Raising a lower bound one Pauli string at a time: H₉⁻ on a square lattice with spacing 0.95 Å

H₉⁻, on the sites (0,0), (0,1), (1,0), (1,1), (1,2), (1,3), (1,4), (2,2), (3,2) of a square lattice with spacing 0.95 Å. We keep all 10 electrons, in 9 localized RHF/cc-pVDZ orbitals. Filled in the mean field: 1 = σ(H4–H5–H8), 2 = σ(H6–H7), 3 = σ(H1–H2), 4 = σ(H8–H9), 5 = σ(H3–H4). Empty: 6 = σ*(H1–H2), 7 = σ*(H6–H7), 8 = σ*(H8–H9), 9 = σ*(H3–H4–H5).

We keep only the states in which each of the orbital pairs (2, 7), (3, 6), (4, 8) and (5, 9) holds one up and one down electron. Orbital 1 stays full. Each electron is then a qubit, which is 0 in the first orbital of its pair and 1 in the second. Qubits 1, 2, 3 and 4 are the pairs' up electrons, and 5, 6, 7 and 8 their down electrons. Leaving out states can only raise the energy, so a lower bound for these qubits is not one for the whole active space. In Pauli strings, with rounded coefficients in millihartree and without its constant or any very small terms, H is defined as the average of this sum and its image under the exchange of qubits 1 ↔ 5, 2 ↔ 6, 3 ↔ 7 and 4 ↔ 8:
169 X1 − 826 Z1 − 73 X2 − 695 Z2 + 191 X3 − 807 Z3 − 145 X4 − 961 Z4 − 12 X1X2 − 5 X1Z2 + 6 Z1X2 + 2 Z1Z2 + 34 X1X3 − 22 X1Z3 − 17 Z1X3 + 10 Z1Z3 − 32 X1X4 − 29 X1Z4 + 4 Y1Y4 + 16 Z1X4 + 20 Z1Z4 + 140 X1X5 − 65 X1Z5 + 20 Z1Z5 − 12 X1X6 − 2 X1Z6 + 7 Z1X6 + 2 Z1Z6 + 38 X1X7 − 23 X1Z7 − 18 Z1X7 + 14 Z1Z7 − 17 X1X8 − 24 X1Z8 + 10 Z1X8 + 16 Z1Z8 − 21 X2X3 + 9 X2Z3 + 4 Y2Y3 − 8 Z2X3 + 3 Z2Z3 + 65 X2X4 + 40 X2Z4 + 6 Y2Y4 − 11 Z2X4 − 8 Z2Z4 + 129 X2X6 − 50 X2Z6 + 16 Z2Z6 − 12 X2X7 + 13 X2Z7 + 70 X2X8 + 48 X2Z8 − 23 Z2X8 − 7 Z2Z8 − 27 X3X4 − 30 X3Z4 + 18 Z3X4 + 18 Z3Z4 + 129 X3X7 − 86 X3Z7 + 28 Z3Z7 − 32 X3X8 − 32 X3Z8 + 20 Z3X8 + 24 Z3Z8 + 104 X4X8 + 115 X4Z8 + 49 Z4Z8

E₀ is the lowest eigenvalue of this H. Its energy is linear in the moments, the expectation values of Pauli strings. As H is real, we can take the state to be real, so that strings with an odd number of Y's have moment zero. We also average the state over the exchange, so that a string and its image have the same moment. Minimizing ⟨H⟩ over all values of the moments that meet a chosen set of necessary conditions is a semidefinite program, and gives a lower bound (the moment or sum-of-squares hierarchy, or bootstrap).

The conditions that we impose are:
- Box bounds: every moment is within ±1.
- The square O†O has ⟨O†O⟩ ≥ 0 for every real combination O of the operators in a chosen basis, so that their moment matrix ⟨A†B⟩ is positive semidefinite. The basis can hold 1 and any string on one or two qubits, times i if it has an odd number of Y's. Products follow from X² = Y² = Z² = 1, XY = iZ, YZ = iX and ZX = iY. A moment enters the program when it first appears in H or in a condition, so a larger basis can bring new unknowns. So we test a candidate on the known part of its matrix, leaving out the operators whose products with it are new moments.

This H is small enough to diagonalize, so we do that first. To make a trial state, we take the main kets of the exact lowest state, and optimize and round their amplitudes. This trial state, which we don't normalize, gives an upper bound. Its kets give the qubits in order, with Z = 1 on 0 and Z = −1 on 1.
ψ = 500|00000000⟩ − 45|10001000⟩ − 45|01000100⟩ − 43|00100010⟩ − 29|00010001⟩ − 9|00010100⟩ − 9|01000001⟩ − 7|01010000⟩ − 7|00000101⟩ + 5|00100000⟩ − 5|00010000⟩ + 5|10010000⟩ − 5|00101000⟩ + 5|00000010⟩ − 5|10000010⟩ − 5|00000001⟩ + 5|00001001⟩ + 4|01000000⟩ − 4|10100000⟩ + 4|01100000⟩ + 4|11001100⟩ + 4|00010010⟩ − 4|00001010⟩ + 4|10101010⟩ + 4|00000110⟩ + 4|01100110⟩ + 4|00100001⟩ + 3|00110000⟩ + 3|10011001⟩ + 3|01010101⟩ + 3|00000011⟩ + 2|00110011⟩
Its energy is U ≈ −3126.984, and its correlation energy, counted from its first ket, is 45. By the gap we mean U minus the lower bound, and by a gain or loss a rise or fall of the lower bound. We also use E₀ to judge our progress and decide when to stop.

We start with these operators in the basis:
Basis: 1, X1, iY1, Z1, X2, iY2, Z2, X3, iY3, Z3, X4, iY4, Z4, X5, iY5, Z5, X6, iY6, Z6, X7, iY7, Z7, X8, iY8, Z8
The bound is then −3133.78.

At each step we look for single operators or small groups that would rule out the current minimizer, and shortlist them, mainly by cheap estimates that use ψ. We try each candidate by solving again, and keep the one that raises the bound most per operator. Those that we show or work through are picked afterwards: the winner, and a sample that favours large gains and violations. Choices are made before rounding, and ties or very near ties are broken arbitrarily. Gains, losses and computed bounds follow from the rounded gaps, so a very small gain or loss shows as zero. Moments, matrix entries, weights and other diagnostics are each rounded from unrounded values, so they can disagree in the last digits, or show as zero when small. Numbers are computed in floating point unless they are called proved. Proved bounds are rounded outwards, and the windows between them come from the printed numbers, as do percentages. By the minimizer we mean the optimal moments, taken near their analytic centre if they aren't unique.

The dual solution is a certificate: it writes ⟨H⟩ as the bound plus nonnegative terms, such as weighted squares. A term's slack is its value in ψ, so the slacks add up to the gap and show where the bound, or ψ, falls short. In a tight certificate, an operator's square can therefore have a large weight only if the operator nearly annihilates ψ. A certificate's split into squares isn't unique, so squares that we quote in different places can come from different splits. If a square averages to −v at the minimizer, forcing it up to zero should raise the bound by about kv²/2, where k is its stiffness. A new operator often gains more than that, since it allows other squares too. One extra solve gives the stiffness of every square: 1/k = gᵀ(∇²Φ)⁻¹g, where g is the gradient of that average with respect to the independent moments, and Φ = −μ Σ log det is the interior-point solver's barrier, summed over the blocks and scalar inequalities, at the central path's point with μ = gap/200.

Step 1. The gap is 6.80. We try 29 candidates, and show 11.
Terms with most slack, taking at most one from each block: the square of X3 + X7 − 0.84 X4 + 3.49 + … with weight 22 has 2.4.
(a) The minimizer has ⟨Z3Z7⟩ = 0.92 (1.00 in ψ), ⟨Z3⟩ = 0.979, ⟨X3X7⟩ = −0.20 and ⟨Y3Y7⟩ = 0.20. For O = Z3 + Z7 + 0.4 iX3Y7 − 1.9,
⟨O†O⟩ = 5.77 + 2⟨Z3Z7⟩ − 0.8⟨Y3Y7⟩ − 7.6⟨Z3⟩ + 0.8⟨X3X7⟩ = 5.770 + 1.840 − 0.160 − 7.440 − 0.160 = −0.150, against 0.012 in ψ.
Adding iX3Y7 would bring in 6 new moments, and give the enlarged matrix the lowest eigenvalue −0.060, whose eigenvector's square has stiffness 1700, which suggests a gain of 3.1. It gains 2.00.
(b) The minimizer has ⟨Z2Z7⟩ = 0.996 (0.968 in ψ). For O = Z2 − Z7 − 0.2 iY3X7,
⟨O†O⟩ = 2.04 − 2⟨Z2Z7⟩ − 0.4⟨Y3Y7⟩ = 2.040 − 1.992 − 0.080 = −0.032, against 0.037 in ψ.
Adding iY3X7 would bring in 6 new moments, and give eigenvalue −0.060 and stiffness 1700, so we expect 3.1. It gains 2.00.
Gains from other candidates: Z1X5 → 1.34; Z2Z3 → 0.07; Y2Y6 → 1.12; iZ2Y6 → 1.15; X3Z7 → 1.85; Y3Y7 → 1.85; iY3Z7 → 1.88; Z3X7 → 1.85; iZ3Y7 → 1.88.
We keep iX3Y7.

Step 2. The gap is 4.80. We try 29 candidates, and show 9.
(a) The minimizer has ⟨Z1Z5⟩ = 0.92 (1.00 in ψ), ⟨Z1⟩ = 0.979, ⟨X1X5⟩ = −0.20 and ⟨Y1Y5⟩ = 0.20. For O = X1 + 0.5 iY1 − 0.5 X1Z5 − 0.2 iY5,
⟨O†O⟩ = 1.54 − 2⟨Z1⟩ + 0.5⟨Z1Z5⟩ − 0.2⟨Y1Y5⟩ + 0.2⟨X1X5⟩ = 1.540 − 1.958 + 0.460 − 0.040 − 0.040 = −0.038, against 0.0013 in ψ.
Adding X1Z5 would bring in 12 new moments, and give eigenvalue −0.027 and stiffness 8600, so we expect 3.1. It gains 1.35.
(b) The minimizer has ⟨Z1Z6⟩ = 1.000 (0.966 in ψ). For O = Z1 − Z6 + 0.2 iX1Y5,
⟨O†O⟩ = 2.04 − 2⟨Z1Z6⟩ − 0.4⟨Y1Y5⟩ = 2.040 − 2.000 − 0.080 = −0.040, against 0.036 in ψ.
Adding iX1Y5 would bring in 7 new moments, and give eigenvalue −0.057 and stiffness 1900, so we expect 3.1. It gains 1.46.
Gains from other candidates: iY1Z4, iY1Z5 and iY1Z8 → 1.47; iY1X5 → 1.46; Y1Y5 → 1.34; iY1Z5 → 1.37; Z1X5 → 1.35; iZ1Y5 → 1.37; Y2Y6 → 1.08.
We keep iX1Y5.

Step 3. The gap is 3.34. We try 29 candidates, and show 11.
(a) The minimizer has ⟨Z2Z6⟩ = 0.92 (1.00 in ψ), ⟨Z2⟩ = 0.979, ⟨X2X6⟩ = −0.19 and ⟨Y2Y6⟩ = 0.20. For O = iY6 + 0.5 X6 − 0.5 iZ2Y6 + 0.2 X2,
⟨O†O⟩ = 1.54 − 2⟨Z2⟩ + 0.5⟨Z2Z6⟩ + 0.2⟨X2X6⟩ − 0.2⟨Y2Y6⟩ = 1.540 − 1.958 + 0.460 − 0.038 − 0.040 = −0.036, against 0.0020 in ψ.
Adding iZ2Y6 would bring in 8 new moments, and give eigenvalue −0.026 and stiffness 8500, so we expect 2.9. It gains 1.10.
(b) The minimizer has ⟨Z2Z4⟩ = 0.992 (0.975 in ψ) and ⟨Y2Y6⟩ = 0.196. For O = Z6 − Z8 + 0.2 iY2X6,
⟨O†O⟩ = 2.04 − 2⟨Z2Z4⟩ − 0.4⟨Y2Y6⟩ = 2.040 − 1.984 − 0.078 = −0.022, against 0.018 in ψ.
Adding iY2X6 would bring in 8 new moments, and give eigenvalue −0.052 and stiffness 2000, so we expect 2.7. It gains 1.07.
Gains from other candidates: iX2Y6 → 1.07; iY2Z6 → 1.10; Z2Z6 → 0.58; Z4Z6 → 0.02; X4Z8 → 1.45; iY4Z8 → 1.47; Z4X8 → 1.45; iZ4Y8 → 1.47; Z4Z8 → 0.82.
We keep iY4Z8. The new certificate has iY4Z8 in the square of iY4 + 0.93 X4 + 0.29 X8 − 0.1 iY4Z8 + …, with weight 285.

Step 4. The gap is 1.865. We try 30 candidates, and show 7.
Terms with most slack: the square of X2 + X6 + 0.8 iY6 + 0.8 iY2 + … with weight 30 has 1.11.
The minimizer has ⟨Z2Z6⟩ = 0.92 (1.00 in ψ), ⟨Z2⟩ = 0.979, ⟨X2X6⟩ = −0.19 and ⟨Y2Y6⟩ = 0.20. For O = Z2 + Z6 + 0.4 iX2Y6 − 1.9,
⟨O†O⟩ = 5.77 + 2⟨Z2Z6⟩ − 0.8⟨Y2Y6⟩ − 7.6⟨Z2⟩ + 0.8⟨X2X6⟩ = 5.770 + 1.840 − 0.160 − 7.440 − 0.152 = −0.142, against 0.011 in ψ.
Adding iX2Y6 would bring in 9 new moments, and give eigenvalue −0.051 and stiffness 1900, so we expect 2.5, except that a gain can't exceed the gap. It gains 1.076.
Gains from other candidates: X2X6 → 0.817; iY2X6 → 1.076; iY2Z6 → 0.872; Z2X6 → 0.872; Z3Z8 → 0.049; Z4Z7 → 0.049.
We keep iX2Y6. The new certificate has iX2Y6 in the square of X6 + 0.99 iY6 − 0.09 iX2Y6 + 0.35 + …, with weight 133, and its cross terms with iX2Y6 supply −23 of the coefficient −73 of ⟨X2⟩ in ⟨H⟩.

Step 5. The gap is 0.789. We try 29 candidates, and show 7.
Terms with most slack: the square of X4 + 0.98 iY4 − 0.89 X1 − 1.34 + … with weight 75 has 0.34.
add | lowest eigenvector of the enlarged matrix | eigenvalue −v | eigenvector's square in ψ | k | kv²/2 | gain
iZ1Y4 | 0.7 iY4 + 0.6 X4 − 0.09 iZ1Y4 + 0.1 + … | −0.00033 | 0.00042 | 720000 | 0.039 | 0.052
iY2Z6 | 0.8 iY2 + 0.5 X2 − 0.3 iY2Z6 + 0.2 X6 + … | −0.00067 | 0.00026 | 210000 | 0.047 | 0.040
Z3Z8 | 0.5 Z3 + 0.5 Z8 − 0.5 Z3Z8 − 0.5 + … | −0.0043 | 0.00031 | 13000 | 0.12 | 0.045
iY4Z7 | 0.7 iY4 + 0.6 X4 − 0.1 iY4Z7 + 0.2 + … | −0.00037 | 0.00042 | 640000 | 0.044 | 0.053
Z4Z7 | 0.5 Z4 + 0.5 Z7 − 0.5 Z4Z7 − 0.5 | −0.0043 | 0.00031 | 13000 | 0.12 | 0.045
iY4X8 | 0.4 X8 + 0.4 X4 + 0.05 iY4X8 − 0.5 + … | −0.00030 | 0.00054 | 810000 | 0.036 | 0.070
Z5Z8 | 0.5 Z5 + 0.5 Z8 − 0.5 Z5Z8 − 0.5 + … | −0.0040 | 0.00053 | 12000 | 0.10 | 0.041
We keep iY4X8.

Step 6. The gap is 0.719. We try 29 candidates, and show 6.
add | eigenvector | −v | in ψ | k | kv²/2 | gain
Z1X4, iZ1Y4 | 0.5 X4 + 0.5 iY4 − 0.5 Z1X4 − 0.5 iZ1Y4 + … | −0.0042 | 0.00016 | 8800 | 0.078 | 0.045
Z1Z4 | 0.5 Z1 + 0.5 Z4 − 0.5 Z1Z4 − 0.5 | −0.0037 | 0.00053 | 9400 | 0.064 | 0.033
Y1Y5 | 0.7 iX1Y5 − 0.7 Y1Y5 − 0.1 iY4X8 + 0.1 Z1 + … | −0.015 | 0.015 | 250 | 0.028 | 0.061
iY2Z6 | 0.8 iY2 + 0.5 X2 − 0.3 iY2Z6 + 0.2 X6 + … | −0.00068 | 0.00024 | 320000 | 0.074 | 0.045
Z2Z6 | 0.5 Z2 − 0.5 Z2Z6 + 0.5 Z6 − 0.5 + … | −0.0023 | 0.00011 | 34000 | 0.090 | 0.028
Y4Y8 | 0.7 iY4X8 − 0.7 Y4Y8 − 0.1 iX3Y7 − 0.1 iX1Y5 + … | −0.026 | 0.026 | 99 | 0.033 | 0.084
We keep Y4Y8.

Step 7. The gap is 0.635. We try 29 candidates, and show 8.
add | eigenvector | −v | in ψ | k | kv²/2 | gain
X1X5 | 0.7 iX1Y5 + 0.7 X1X5 + 0.2 Z1 − 0.08 + … | −0.0051 | 0.0059 | 390 | 0.005 | 0.029
Y1Y5 | 0.7 iX1Y5 − 0.7 Y1Y5 + 0.1 Z1 − 0.07 iX3Y7 + … | −0.0051 | 0.0060 | 390 | 0.005 | 0.027
iY2Z6 | 0.8 iY2 + 0.5 X2 − 0.3 iY2Z6 + 0.2 X6 + … | −0.00065 | 0.00022 | 340000 | 0.072 | 0.046
Z2X6 | 0.7 X6 + 0.5 iY6 − 0.3 iY2 − 0.3 Z2X6 + … | −0.00037 | 0.00029 | 480000 | 0.033 | 0.038
iZ2Y6 | 0.8 iY6 + 0.5 X6 − 0.3 iZ2Y6 + 0.2 X2 + … | −0.00065 | 0.00022 | 340000 | 0.072 | 0.047
Z2Z6 | 0.5 Z2 − 0.5 Z2Z6 + 0.5 Z6 − 0.5 + … | −0.0023 | 0.00014 | 40000 | 0.11 | 0.025
X3Z5, iY3Z5 | 0.5 iY3 − 0.5 iY3Z5 + 0.5 X3 − 0.5 X3Z5 + … | −0.0032 | 0.00025 | 3200 | 0.016 | 0.015
Z3Z5 | 0.5 Z3 + 0.5 Z5 − 0.5 Z3Z5 − 0.5 | −0.0028 | 0.00064 | 3200 | 0.013 | 0.007
We keep iZ2Y6. The new certificate has iZ2Y6 in the square of X2 + 0.96 iY2 − 0.15 iZ2Y6 + 0.13 X6 + …, with weight 305.

With 7 operators added, the bound is −3127.572 and the gap is 0.588. We stop here, because little is left to gain in this way.

The sum-of-squares certificate for the conditions that we chose, rounded to rational numbers and verified in exact arithmetic, proves E₀ ≥ −3127.573. These are some of its main squares:
weight | operator | slack
329 | X2 + 0.95 iY2 + 0.19 X6 + 0.16 iY6 + … | 0.12
215 | X7 + 0.97 iY7 + 0.28 X3 + 0.56 + … | 0.07
209 | X8 + 0.97 iY8 + 0.25 iY4 + 0.24 X4 + … | 0.08
189 | X1 + 0.95 iY1 + 0.35 X5 + 0.39 + … | 0.12
181 | iY4 + 0.94 X4 + 0.22 Z8 − 0.28 + … | 0.05
150 | iY5 + 0.98 X5 − 0.18 iY1 + 0.22 + … | 0.05
To see why X2 and iY2 go together, note that X2|00000000⟩ = −iY2|00000000⟩. So this ket of ψ is annihilated by X2 + iY2. Its square averages to 0.034 in ψ, against 1.0 for X2 alone.
Note that X7|00000000⟩ = −iY7|00000000⟩. So this ket of ψ is annihilated by X7 + iY7. Its square averages to 0.031 in ψ, against 1.0 for X7 alone.
Note that X8|00000000⟩ = −iY8|00000000⟩. So this ket of ψ is annihilated by X8 + iY8. Its square averages to 0.017 in ψ, against 1.0 for X8 alone.

With the trial state, we have proved −3127.573 ≤ E₀ ≤ −3126.984, a window of 0.589, or 1.3% of ψ's correlation energy. Our earlier diagonalization gave E₀ ≈ −3127.408, so the lower bound is off by 0.165 and the upper by 0.424.